Bazley's bounds for two particles on a sphere around a magnetic monopole, with inverse-quartic repulsion

Two charged particles on a sphere that is pierced evenly by four flux quanta have H = ½(π₁² + π₂²) + V, with V = 200/r⁴ along the chord r, for unit radius. The π are kinetic momenta, every Landau level is kept, and there is no Zeeman term. E is the lowest level with total angular momentum 0, whose states are spatially symmetric.

Bounds are rounded outwards (lower ones down, upper ones up). Gaps come from the printed numbers.

Write the state as f(r) times the free state in the lowest Landau level. On f, H = 2 + K + V, and means ⟨…⟩ have the weight r⁹ on [0, 2]. Here Krᵏ = ¼k(k + 10) rᵏ − k(k + 8) rᵏ⁻², so Kr² = −20 + 6r². ⟨Krᵏ⟩ = 0 gives ⟨r⁻⁴⟩ = 5/48, ⟨r⁻²⟩ = 5/16, ⟨r²⟩ = 10/3, ⟨r⁴⟩ = 80/7, ⟨r⁶⟩ = 40 and ⟨r⁸⟩ = 1280/9.

K has eigenfunctions f₀ = 1 and f₁ = 1 − (3/10)r², at 0 and 6, and ⟨f₁²⟩ = ⟨1 − (3/5)r² + (9/100)r⁴⟩ = 1 − 2 + 36/35 = 1/35. If P projects on the first n, Schwarz's inequality gives Bazley's V ≥ P(PV⁻¹P)⁻¹P. K plus this smaller operator is an n × n matrix with all other levels untouched, so its levels are lower bounds. V⁻¹ = r⁴/200 needs
⟨f₀|r⁴|f₀⟩ = ⟨r⁴⟩ = 80/7
⟨f₀|r⁴|f₁⟩ = ⟨r⁴ − (3/10)r⁶⟩ = 80/7 − 12 = −4/7
⟨f₁|r⁴|f₁⟩ = ⟨r⁴ − (3/5)r⁶ + (9/100)r⁸⟩ = 80/7 − 24 + 64/5 = 8/35.
Normalized, V⁻¹ ≈ [[0.05714, −0.01690], [−0.01690, 0.04000]], which is inverted before rounding.
n = 1 gives the level 200/(80/7) ≈ 17.500, but f₁ stays at 6, so only E − 2 ≥ 6.
For n = 2, inverting and adding K gives [[20.000, 8.452], [8.452, 34.571]], with lowest eigenvalue 27.2855 − √(7.2855² + 8.452²) ≈ 16.127, but f₂ stays at 14, so only E − 2 ≥ 14.

From above, ⟨1/r⁴ − (3/10)/r²⟩ = 5/48 − 3/32 = 1/96 and ⟨1/r⁴ − (3/5)/r² + 9/100⟩ = 5/48 − 3/16 + 9/100 = 1/150 give the Ritz matrix [[20.833, 12.325], [12.325, 52.667]], with lowest eigenvalue 36.75 − √(15.917² + 12.325²) ≈ 16.619. Here are the bounds on E − 2, with gaps relative to V's shift of this level, about 16.1.
n | lower | upper | gap
1 | 6.000 | 20.834 | 92%
2 | 14.000 | 16.620 | 16%
4 | 16.100817 | 16.100892 | 0.00047%
8 | 16.1008412678 | 16.1008412709 | 1.9×10⁻⁸%
Altogether 18.1008412678 ≤ E ≤ 18.1008412709.